Weighted clusters for the transverse-field Ising ferromagnet on a bond-depleted ruby lattice, J = (−1, −1), h = 1.5

Spins 1/2 with Pauli matrices X, Y, Z sit on an infinite ruby lattice with 1/4 of its bonds removed. Its 2D cell has six sites (A1 to A3, B1 to B3), and B1(1,−1) is B1 shifted by (1,−1) cells. Each cell's nine bonds form two symmetry classes:
class 1, J₁ = −1: A1–A2, A1–A3, A2–A3 (making triangles)
class 2, J₂ = −1: A1–B1, A1–B2, A2–B1(1,−1), A2–B3, A3–B2(1,0), A3–B3(0,1) (making hexagons)
H = Σ J ZᵢZⱼ − h Σ Xᵢ counts each bond once, with h = 1.5. Bound the ground-state energy per site, e.

Bounds are rounded outwards (lower ones down, upper ones up), and a tiny safety margin can shift even round values. Unless stated otherwise, gaps and percentages come from the printed numbers.

Let z₁, z₂ be the means of ⟨ZZ⟩ over each class and x(A), x(B) those of ⟨X⟩ over each letter's sites. Then e = −0.5 z₁ − z₂ − 0.75 x(A) − 0.75 x(B). A site's X term anticommutes with its half of its bonds, of norm 2 at an A site and 1 at a B site. Their squares add, so e ≥ −(1/2)√(1.5² + 2²) − (1/2)√(1.5² + 1²) ≥ −2.1514.

Any state bounds e from above. These repeat a unit along the given cell vectors, perhaps with commuting or disjoint gates on top, so that interval arithmetic can evaluate them on the infinite lattice.
optimized unit | repeated by | e ≤
six unentangled spins | (1,0) (0,1) | −1.9043
six spins with 9 commuting gates exp(−iθSᶻSᶻ), one a bond, in local axes | (1,0) (0,1) | −1.9136
one 15-site and one 9-site cluster | (2,−2) (1,1) | −1.9110
one 12-site cluster joined by two 4-site and one 3-site gate | (1,0) (1,−2) | −1.9146

For Anderson's cluster bound, spread one cell's total couplings, −3 for z₁, −6 for z₂, −4.5 for x(A) and −4.5 for x(B), over the matching terms in a cluster, to make an operator W. Averaged over its symmetry copies, ⟨W⟩ = 6e in the ground state, so e ≥ λ/6 for its lowest eigenvalue λ. The weights can be tuned, and other terms added with weights that cancel over equivalent places, since neither changes that average. These are six of 49 clusters tried with tuned weights, each the best trade-off of bound and simplicity in its size range, except IV, picked as a weaker contrast:
I, A1 with its four neighbours: A1, A2, A3, B1, B2
II, A1 with its four neighbours and two further sites: A1, A2, A3, B1, B2, A3(−1,0), A2(−1,1)
III, A1 with its four neighbours and four further sites: A1, A2, A3, B1, B2, B3, B3(0,1), A3(−1,0), A2(−1,1)
IV, a 9-site ring: A1, A2, B3, A3(0,−1), A1(0,−1), B1(0,−1), A2(−1,0), A3(−1,0), B2
V, a class-1 bond with its five neighbours and four further sites: A1, A2, A3, B2, B3, B1, B1(1,−1), A3(−1,0), A3(0,−1), A1(1,−1), A2(−1,1)
VI, a class-2 hexagon with its six neighbours: A1, B1, A2(−1,1), B3(−1,1), A3(−1,0), B2, A2, A3, A1(−1,0), A2(−1,0), A1(−1,1), A3(−1,1)

The table has certified lower bounds on e, with the number of free weights in brackets. The gap is from a row's best bound to the best trial state's energy, relative to that energy's magnitude, 1.9146.
cluster | sites | bonds by class | equal weights | tuned weights | added pair terms | added three-site terms | gap | seconds
I | 5 | 3+2 | −2.0092 | −1.9443 (2) | −1.9443 (4) | −1.9442 (6) | 1.5% | 0.1
II | 7 | 3+4 | −1.9759 | −1.9274 (4) | −1.9245 (11) | −1.9243 (24) | 0.51% | 0.2
III | 9 | 3+6 | −1.9959 | −1.9234 (6) | −1.9209 (21) | −1.9206 (64) | 0.31% | 4
IV | 9 | 3+6 | −1.9377 | none free | none free | none free | 1.2% | <0.1
V | 11 | 3+8 | −2.0180 | −1.9193 (8) | −1.9168 (37) | not run | 0.11% | 2
VI | 12 | 9+6 | −1.9666 | −1.9192 (2) | −1.9174 (4) | not run | 0.15% | 3
On V, tuned weights close 95% of the gap from −2.0180 and added pair terms 2.4%. The 7 sites of II beat the 9 of IV by 0.0134.

Number the sites of V from 1 to 11. Each row's terms share its weight evenly.
for | terms | equal weight | mean in a ground state of that W | tuned weight
z₁ | 1–2 | −1 | 0.925 | −1.6
z₁ | 1–3, 2–3 | −2 | 0.906 | −1.4
z₂ | 1–4, 2–5 | −1.5 | 0.620 | −2.2
z₂ | 1–6, 2–7 | −1.5 | 0.620 | −2.2
z₂ | 4–8, 5–9 | −1.5 | 0.510 | −0.8
z₂ | 6–11, 7–10 | −1.5 | 0.510 | −0.8
x(A) | 1, 2 | −9/7 | 0.272 | −3.5
x(A) | 3 | −9/14 | 0.353 | −0.6
x(A) | 8, 9 | −9/7 | 0.820 | −0.2
x(A) | 10, 11 | −9/7 | 0.820 | −0.2
x(B) | 4, 5 | −2.25 | 0.732 | −2.3
x(B) | 6, 7 | −2.25 | 0.732 | −2.2
Equal weights let x(A) be 0.272 on site 1 but 0.820 on the equivalent site 8. Tuning gives these two terms the weights −1.8 and −0.10, and both means become 0.467 in a mixture of the tuned W's lowest states. With these rounded weights, interval Cholesky factorization proves W ≥ −11.5184, so e ≥ −1.9198. The table's −1.9193 comes from a separate certificate, with the weights tuned to seven decimals.

That optimum still tells apart operators that the lattice makes equivalent. Added terms equalize the sets (a), (b) and (c) in turn, each the best of up to four tried, using five of the 29 further free weights.
set | added terms | mean just before its turn | weight
(a) | Y₁Y₂ | −0.081 | −0.32
(a) | Y₁Y₃, Y₂Y₃ | −0.058 | 0.32
(b) | Z₁Z₈, Z₂Z₉ | 0.766 | −0.27
(b) | Z₁Z₁₁, Z₂Z₁₀ | 0.766 | −0.27
(b) | Z₉Z₁₀, Z₈Z₁₁ | 0.786 | 0.54
(c) | Y₁Y₈, Y₂Y₉ | −0.013 | −0.05
(c) | Y₁Y₁₁, Y₂Y₁₀ | −0.013 | −0.05
(c) | Y₉Y₁₀, Y₈Y₁₁ | 0.027 | 0.1
The twelve earlier weights are now −2.66, −0.34, −2.33, −2.33, −0.67, −0.67, −4.22, −0.14, −0.07, −0.07, −2.25, −2.25. With this rounding, W ≥ −11.5061, so e ≥ −1.9177, a gain of 0.0021. With unrounded weights, the three steps bring 44%, 30% and 26% of the gain. The table's −1.9168 comes from a separate certificate, with all 37 free weights tuned to seven decimals.

The best lower bound is the table's entry for V with added pair terms, whose certificate isn't printed. So −1.9168 ≤ e ≤ −1.9146, which is 0.0103 to 0.0125 below the unentangled state's −1.9043. Quantum Monte Carlo on 864 sites at temperature 1/10 gives an uncertified −1.9147 ± 0.0005.
uncertified mean | optimum of cluster V | best trial state | difference × coefficient in e
z₁ | 0.7910 | 0.8036 | −0.0063
z₂ | 0.6819 | 0.6904 | −0.0085
x(A) | 0.4564 | 0.4415 | 0.0112
x(B) | 0.6627 | 0.6552 | 0.0056
The last column adds up to 0.0020, which differs from cluster V's gap of 0.0022 owing to rounding.

Retuning cluster V, without added terms, at other values of h gives these bounds, beside its uncertified means:
h | e ≥ | z₁ | z₂ | x(A) | x(B)
0 | −1.5001 | 1.00 | 1.00 | 0.00 | 0.00
0.5 | −1.5468 | 0.98 | 0.96 | 0.13 | 0.25
1 | −1.6862 | 0.92 | 0.85 | 0.27 | 0.47
2 | −2.2589 | 0.52 | 0.43 | 0.72 | 0.85
2.5 | −2.6837 | 0.34 | 0.27 | 0.86 | 0.93
3.5 | −3.6194 | 0.20 | 0.16 | 0.95 | 0.97
Used as a trial state at another h, the original ground state has energy e + (−0.5 x(A) − 0.5 x(B))(h − 1.5), which can't be below that row's bound. Since e ≤ −1.9146, h = 2 gives 0.5 x(A) + 0.5 x(B) ≤ (−2.2589 + 1.9146)/(−0.5) ≤ 0.689 and h = 1 gives 0.5 x(A) + 0.5 x(B) ≥ (−1.6862 + 1.9146)/0.5 ≥ 0.456.